From DQG towards DQG+T1+T2, one inequality at a time: HPS⁺ with S–P–H at 180°, (5e, 4o)

The model geometry is Cs, with these bond lengths in Å: P–S 1.92; P–H 1.45. Angle: H–P–S 98°. From there the angle S–P–H is set to 180°. H is the Coulomb Hamiltonian of 5 electrons in the 4 natural orbitals of a ²A′ CASSCF/def2-SVP solution, with 13 inner orbitals (11 a′, 2 a″) kept full. This finite model is defined by its integrals in double precision, and its lower bounds say nothing about the continuum.

Orbitals (Cs labels; main atomic weights):
1 (a′): π(P–S); S 3p 71%, P 3p 28%
2 (a″): π(P–S); S 3p 59%, P 3p 40%
3 (a′): π*(P–S); P 3p 72%, S 3p 28%
4 (a″): π*(P–S); P 3p 59%, S 3p 40%

The determinant Φ with occupations |2210⟩ and unpaired spins up lies at −738.1989 hartree. E is H's lowest doublet eigenvalue, in millihartree (mEh) from there, and −E will be called the correlation energy. Starting from the DQG lower bound, how much does each short violated inequality of type T1 or T2 buy?

Energy bounds are rounded outwards (lower ones down, upper ones up). The gaps and percentages that follow come from the printed numbers, and are rounded up where marked ≤.

⟨H⟩ is linear in the one- and two-electron density matrices (the moments), so its minimum under conditions that every state obeys is a lower bound, here certified in interval arithmetic. The minimizing moments are called the optimum. With annihilators a, occupations n = a†a and their total N, ⟨B†B⟩ ≥ 0 for any linear combination B of monomials aa (D), a†a† (Q) or a†a (G). For aaa (T1) or a†aa (T2), the three-electron terms cancel in ⟨B†B + BB†⟩ ≥ 0. With S_z = S = 1/2, the sum rules are ⟨X(N↑ − 3)⟩ = ⟨X(N↓ − 2)⟩ = ⟨XS₊⟩ = 0 for X = 1 or a†a.

Full CI (10 ²A′ functions) gives a state Ψ with the leading weights |2210⟩ 0.922, |2012⟩ 0.045, |1121⟩ 0.026, |2111⟩ 0.0036, |1022⟩ 0.0023, |0212⟩ 0.00062 and occupations 1.970, 1.876, 1.028, 0.126. Ψ proves E ≤ −41.6886 and is numerically exact, so a lower bound's gap to that is its own slack. DQG gives E ≥ −42.886, a gap of 2.9% of the correlation energy, and DQG+T1+T2 gives E ≥ −41.6887 (≤ 0.00024%, in 0.1 s). Each step below finds a few monomials that expose a violation in the last optimum, imposes the condition on all their combinations (a small block of its matrix), and minimizes again. Progress is given as a share of the way from DQG to DQG+T1+T2. Moments are uncertified, and those of the DQG optimum include the occupations 1.965, 1.870, 1.032, 0.133.

Step 1. The optimum violates T2 on orbitals 1, 2 [π(P–S)] and 3, 4 [π*(P–S)]. Take B₁ = a†₃↓a₂↓a₂↑, B₂ = a†₁↓a₄↑a₂↓ and B₃ = a†₁↓a₄↓a₂↑ (braces are anticommutators).
rounded mean of | Ψ | DQG
{B₁†, B₁} = n₂↑n₂↓(1−n₃↓) + (1−n₂↑)(1−n₂↓)n₃↓ = n₃↓ + n₂↑n₂↓ − n₂↑n₃↓ − n₂↓n₃↓ | 0.9252 | 0.9207
{B₂†, B₂} = (1−n₁↓)n₂↓n₄↑ + n₁↓(1−n₂↓)(1−n₄↑) | 0.0174 | 0.0197
{B₃†, B₃} = (1−n₁↓)n₂↑n₄↓ + n₁↓(1−n₂↑)(1−n₄↓) | 0.0104 | 0.0102
{B₁†, B₂} = [n₂↓ + (1−n₂↓)]a†₁↓a†₂↑a₄↑a₃↓ = a†₁↓a†₂↑a₄↑a₃↓ | −0.1231 | −0.1359
{B₁†, B₃} = −[n₂↑ + (1−n₂↑)]a†₁↓a†₂↓a₄↓a₃↓ = −a†₁↓a†₂↓a₄↓a₃↓ | 0.0863 | 0.0988
{B₂†, B₃} = [(1−n₁↓) + n₁↓]a†₂↓a†₄↑a₄↓a₂↑ = a†₂↓a†₄↑a₄↓a₂↑ | −0.0112 | −0.0123
For B = B₁ + 4B₂ − 4B₃, the last column gives ⟨B†B + BB†⟩ = 0.9207 + 16×0.0197 + 16×0.0102 − 8×0.1359 − 8×0.0988 + 32×0.0123 = −0.0849, against 0.0532 in Ψ. Then E ≥ −42.728, up by 0.158, and 13% of the way.

Step 2. The optimum violates T1 on orbitals 1, 2 [π(P–S)] and 3, 4 [π*(P–S)]. Take B₁ = a₂↓a₂↑a₁↓, B₂ = a₄↓a₂↑a₁↓ and B₃ = a₄↓a₃↓a₂↑.
rounded mean of | Ψ | after step 1
{B₁†, B₁} = n₁↓n₂↑n₂↓ + (1−n₁↓)(1−n₂↑)(1−n₂↓) = 1 − n₁↓ − n₂↑ − n₂↓ + n₁↓n₂↑ + n₁↓n₂↓ + n₂↑n₂↓ | 0.9243 | 0.9199
{B₂†, B₂} = n₁↓n₂↑n₄↓ + (1−n₁↓)(1−n₂↑)(1−n₄↓) | 0.0165 | 0.0185
{B₃†, B₃} = n₂↑n₃↓n₄↓ + (1−n₂↑)(1−n₃↓)(1−n₄↓) | 0.0095 | 0.0093
{B₁†, B₂} = [n₁↓n₂↑ − (1−n₁↓)(1−n₂↑)]a†₂↓a₄↓ = −(1 − n₁↓ − n₂↑)a†₂↓a₄↓ | 0.0079 | 0.0025
{B₁†, B₃} = −[n₂↑ + (1−n₂↑)]a†₁↓a†₂↓a₄↓a₃↓ = −a†₁↓a†₂↓a₄↓a₃↓ | 0.0863 | 0.0950
{B₂†, B₃} = −[n₂↑n₄↓ − (1−n₂↑)(1−n₄↓)]a†₁↓a₃↓ = (1 − n₂↑ − n₄↓)a†₁↓a₃↓ | 0.0056 | 0.0070
For B = B₁ + 3B₂ − 8B₃, the last column gives ⟨B†B + BB†⟩ = 0.9199 + 9×0.0185 + 64×0.0093 + 6×0.0025 − 16×0.0950 − 48×0.0070 = −0.1594, against 0.0786 in Ψ. Then E ≥ −42.627, up by 0.101, and 22% of the way.

Step 3. The optimum violates T1 on orbitals 1, 2 [π(P–S)] and 3, 4 [π*(P–S)]. Take B₁ = a₄↓a₄↑a₃↓ and B₂ = a₄↓a₂↑a₁↓.
rounded mean of | Ψ | after step 2
{B₁†, B₁} = n₃↓n₄↑n₄↓ + (1−n₃↓)(1−n₄↑)(1−n₄↓) = 1 − n₃↓ − n₄↑ − n₄↓ + n₃↓n₄↑ + n₃↓n₄↓ + n₄↑n₄↓ | 0.9243 | 0.9149
{B₂†, B₂} = n₁↓n₂↑n₄↓ + (1−n₁↓)(1−n₂↑)(1−n₄↓) | 0.0165 | 0.0169
{B₁†, B₂} = [n₄↓ + (1−n₄↓)]a†₃↓a†₄↑a₂↑a₁↓ = a†₃↓a†₄↑a₂↑a₁↓ | −0.1231 | −0.1289
In the last column the cross term's size exceeds the Cauchy–Schwarz limit √(0.9149×0.0169) = 0.1243. For B = B₁ + 7B₂, ⟨B†B + BB†⟩ = 0.9149 + 49×0.0169 − 14×0.1289 = −0.0616, against 0.0094 in Ψ. Then E ≥ −42.551, up by 0.076, and 28% of the way.

Step 4. The optimum violates T1 on orbitals 2 [π(P–S)] and 3, 4 [π*(P–S)]. Take B₁ = a₄↓a₄↑a₃↓, B₂ = a₃↓a₂↓a₂↑ and B₃ = a₄↓a₃↓a₂↑.
rounded mean of | Ψ | after step 3
{B₁†, B₁} = n₃↓n₄↑n₄↓ + (1−n₃↓)(1−n₄↑)(1−n₄↓) = 1 − n₃↓ − n₄↑ − n₄↓ + n₃↓n₄↑ + n₃↓n₄↓ + n₄↑n₄↓ | 0.9243 | 0.9104
{B₂†, B₂} = n₂↑n₂↓n₃↓ + (1−n₂↑)(1−n₂↓)(1−n₃↓) | 0.0453 | 0.0459
{B₃†, B₃} = n₂↑n₃↓n₄↓ + (1−n₂↑)(1−n₃↓)(1−n₄↓) | 0.0095 | 0.0114
{B₁†, B₂} = [n₃↓ + (1−n₃↓)]a†₄↑a†₄↓a₂↓a₂↑ = a†₄↑a†₄↓a₂↓a₂↑ | −0.2030 | −0.2034
{B₁†, B₃} = −[n₃↓n₄↓ − (1−n₃↓)(1−n₄↓)]a†₄↑a₂↑ = (1 − n₃↓ − n₄↓)a†₄↑a₂↑ | −0.0363 | −0.0403
{B₂†, B₃} = −[n₂↑n₃↓ − (1−n₂↑)(1−n₃↓)]a†₂↓a₄↓ = (1 − n₂↑ − n₃↓)a†₂↓a₄↓ | 0.0056 | 0.0047
For B = B₁ + 4B₂ + 2B₃, the last column gives ⟨B†B + BB†⟩ = 0.9104 + 16×0.0459 + 4×0.0114 − 8×0.2034 − 4×0.0403 + 16×0.0047 = −0.0228, against 0.0075 in Ψ. Then E ≥ −42.523, up by 0.028, and 30% of the way.

Step 5. The optimum violates T1 on orbitals 1, 2 [π(P–S)] and 3, 4 [π*(P–S)]. Take B₁ = a₂↓a₂↑a₁↓, B₂ = a₄↑a₃↓a₂↓ and B₃ = a₄↓a₃↓a₂↑.
rounded mean of | Ψ | after step 4
{B₁†, B₁} = n₁↓n₂↑n₂↓ + (1−n₁↓)(1−n₂↑)(1−n₂↓) = 1 − n₁↓ − n₂↑ − n₂↓ + n₁↓n₂↑ + n₁↓n₂↓ + n₂↑n₂↓ | 0.9243 | 0.9199
{B₂†, B₂} = n₂↓n₃↓n₄↑ + (1−n₂↓)(1−n₃↓)(1−n₄↑) | 0.0165 | 0.0176
{B₃†, B₃} = n₂↑n₃↓n₄↓ + (1−n₂↑)(1−n₃↓)(1−n₄↓) | 0.0095 | 0.0116
{B₁†, B₂} = [n₂↓ + (1−n₂↓)]a†₁↓a†₂↑a₄↑a₃↓ = a†₁↓a†₂↑a₄↑a₃↓ | −0.1231 | −0.1252
{B₁†, B₃} = −[n₂↑ + (1−n₂↑)]a†₁↓a†₂↓a₄↓a₃↓ = −a†₁↓a†₂↓a₄↓a₃↓ | 0.0863 | 0.0979
{B₂†, B₃} = [n₃↓ + (1−n₃↓)]a†₂↓a†₄↑a₄↓a₂↑ = a†₂↓a†₄↑a₄↓a₂↑ | −0.0112 | −0.0115
For B = B₁ + 5B₂ − 4B₃, the last column gives ⟨B†B + BB†⟩ = 0.9199 + 25×0.0176 + 16×0.0116 − 10×0.1252 − 8×0.0979 + 40×0.0115 = −0.0297, against 0.0154 in Ψ. Then E ≥ −42.454, up by 0.069, and 36% of the way.

Step 6. The optimum violates T1 on orbitals 1, 2 [π(P–S)] and 3, 4 [π*(P–S)]. Take B₁ = a₂↓a₂↑a₁↓, B₂ = a₄↓a₄↑a₃↓, B₃ = a₄↓a₃↓a₂↑ and B₄ = a₃↓a₃↑a₁↓, with {B₁†, B₂} = 0.
rounded mean of | Ψ | after step 5
{B₁†, B₁} = n₁↓n₂↑n₂↓ + (1−n₁↓)(1−n₂↑)(1−n₂↓) = 1 − n₁↓ − n₂↑ − n₂↓ + n₁↓n₂↑ + n₁↓n₂↓ + n₂↑n₂↓ | 0.9243 | 0.9204
{B₂†, B₂} = n₃↓n₄↑n₄↓ + (1−n₃↓)(1−n₄↑)(1−n₄↓) | 0.9243 | 0.9060
{B₃†, B₃} = n₂↑n₃↓n₄↓ + (1−n₂↑)(1−n₃↓)(1−n₄↓) | 0.0095 | 0.0118
{B₄†, B₄} = n₁↓n₃↑n₃↓ + (1−n₁↓)(1−n₃↑)(1−n₃↓) | 0.0016 | 0.0012
{B₁†, B₃} = −[n₂↑ + (1−n₂↑)]a†₁↓a†₂↓a₄↓a₃↓ = −a†₁↓a†₂↓a₄↓a₃↓ | 0.0863 | 0.0970
{B₁†, B₄} = [n₁↓ + (1−n₁↓)]a†₂↑a†₂↓a₃↓a₃↑ = a†₂↑a†₂↓a₃↓a₃↑ | −0.0008 | −0.0011
{B₂†, B₃} = −[n₃↓n₄↓ − (1−n₃↓)(1−n₄↓)]a†₄↑a₂↑ = (1 − n₃↓ − n₄↓)a†₄↑a₂↑ | −0.0363 | −0.0436
{B₂†, B₄} = [n₃↓ + (1−n₃↓)]a†₄↑a†₄↓a₃↑a₁↓ = a†₄↑a†₄↓a₃↑a₁↓ | −0.0164 | −0.0145
{B₃†, B₄} = −[n₃↓ + (1−n₃↓)]a†₂↑a†₄↓a₃↑a₁↓ = −a†₂↑a†₄↓a₃↑a₁↓ | 0.0006 | −0.0017
For B = B₁ − B₂ − 11B₃ − 8B₄, the last column gives ⟨B†B + BB†⟩ = 0.9204 + 0.9060 + 121×0.0118 + 64×0.0012 − 22×0.0970 + 16×0.0011 − 22×0.0436 − 16×0.0145 − 176×0.0017 = −0.2758, against 0.2593 in Ψ. Then E ≥ −42.417, up by 0.037, and 39% of the way.

Step 7. The optimum violates T1 on orbitals 1, 2 [π(P–S)] and 4 [π*(P–S)]. Take B₁ = a₂↓a₁↓a₁↑ and B₂ = a₄↓a₄↑a₂↓.
rounded mean of | Ψ | after step 6
{B₁†, B₁} = n₁↑n₁↓n₂↓ + (1−n₁↑)(1−n₁↓)(1−n₂↓) = 1 − n₁↑ − n₁↓ − n₂↓ + n₁↑n₁↓ + n₁↑n₂↓ + n₁↓n₂↓ | 0.9231 | 0.9201
{B₂†, B₂} = n₂↓n₄↑n₄↓ + (1−n₂↓)(1−n₄↑)(1−n₄↓) | 0.0009 | 0.0001
{B₁†, B₂} = [n₂↓ + (1−n₂↓)]a†₁↑a†₁↓a₄↓a₄↑ = a†₁↑a†₁↓a₄↓a₄↑ | −0.0238 | −0.0282
In the last column the cross term's size exceeds the Cauchy–Schwarz limit √(0.9201×0.0001) = 0.0096. For B = B₁ + 21B₂, ⟨B†B + BB†⟩ = 0.9201 + 441×0.0001 − 42×0.0282 = −0.2202, against 0.3204 in Ψ. Then E ≥ −42.404, up by 0.013, and 40% of the way.

Step 8. The optimum violates T1 on orbitals 1, 2 [π(P–S)] and 3, 4 [π*(P–S)]. Take B₁ = a₂↓a₂↑a₁↓, B₂ = a₄↓a₄↑a₃↓, B₃ = a₄↓a₄↑a₁↓ and B₄ = a₄↓a₃↓a₂↑, with {B₁†, B₂} = 0.
rounded mean of | Ψ | after step 7
{B₁†, B₁} = n₁↓n₂↑n₂↓ + (1−n₁↓)(1−n₂↑)(1−n₂↓) = 1 − n₁↓ − n₂↑ − n₂↓ + n₁↓n₂↑ + n₁↓n₂↓ + n₂↑n₂↓ | 0.9243 | 0.9209
{B₂†, B₂} = n₃↓n₄↑n₄↓ + (1−n₃↓)(1−n₄↑)(1−n₄↓) | 0.9243 | 0.9083
{B₃†, B₃} = n₁↓n₄↑n₄↓ + (1−n₁↓)(1−n₄↑)(1−n₄↓) | 0.0453 | 0.0451
{B₄†, B₄} = n₂↑n₃↓n₄↓ + (1−n₂↑)(1−n₃↓)(1−n₄↓) | 0.0095 | 0.0118
{B₁†, B₃} = [n₁↓ + (1−n₁↓)]a†₂↑a†₂↓a₄↓a₄↑ = a†₂↑a†₂↓a₄↓a₄↑ | −0.2030 | −0.2026
{B₁†, B₄} = −[n₂↑ + (1−n₂↑)]a†₁↓a†₂↓a₄↓a₃↓ = −a†₁↓a†₂↓a₄↓a₃↓ | 0.0863 | 0.0961
{B₂†, B₃} = [n₄↑n₄↓ − (1−n₄↑)(1−n₄↓)]a†₃↓a₁↓ = −(1 − n₄↑ − n₄↓)a†₃↓a₁↓ | 0.0254 | 0.0211
{B₂†, B₄} = −[n₃↓n₄↓ − (1−n₃↓)(1−n₄↓)]a†₄↑a₂↑ = (1 − n₃↓ − n₄↓)a†₄↑a₂↑ | −0.0363 | −0.0403
{B₃†, B₄} = [n₄↓ + (1−n₄↓)]a†₁↓a†₄↑a₃↓a₂↑ = a†₁↓a†₄↑a₃↓a₂↑ | −0.0199 | −0.0202
For B = 4B₁ − B₂ + 12B₃ − 12B₄, the last column gives ⟨B†B + BB†⟩ = 16×0.9209 + 0.9083 + 144×0.0451 + 144×0.0118 − 96×0.2026 − 96×0.0961 − 24×0.0211 − 24×0.0403 + 288×0.0202 = −0.4949, against 0.0819 in Ψ. Then E ≥ −42.296, up by 0.108, and 49% of the way.

Some later steps, taken in the same way:
step | type | the block's lowest eigenvalue | E ≥ | of the way | gap over −E
10 | T1 | −0.0017 | −42.215 | 56% | 1.3%
15 | T1 | −0.00060 | −42.092 | 66% | 0.97%
20 | T1 | −0.00026 | −42.076 | 68% | 0.93%
30 | T1 | −0.000058 | −42.060 | 69% | 0.89%
38 | T1 | −0.000006 | −42.056 | 69% | 0.88%

At step 10, withdrawing the block of step 1, 2, 3, 4, 5, 6, 7 or 8 would cost under 0.001, under 0.001, under 0.001, 0.001, 0.076, under 0.001, 0.022 or 0.170 mEh. After step 38 the search finds nothing more to add. After step 38, the whole matrices still have an eigenvalue of −0.0013 in T1 and −0.0020 in T2.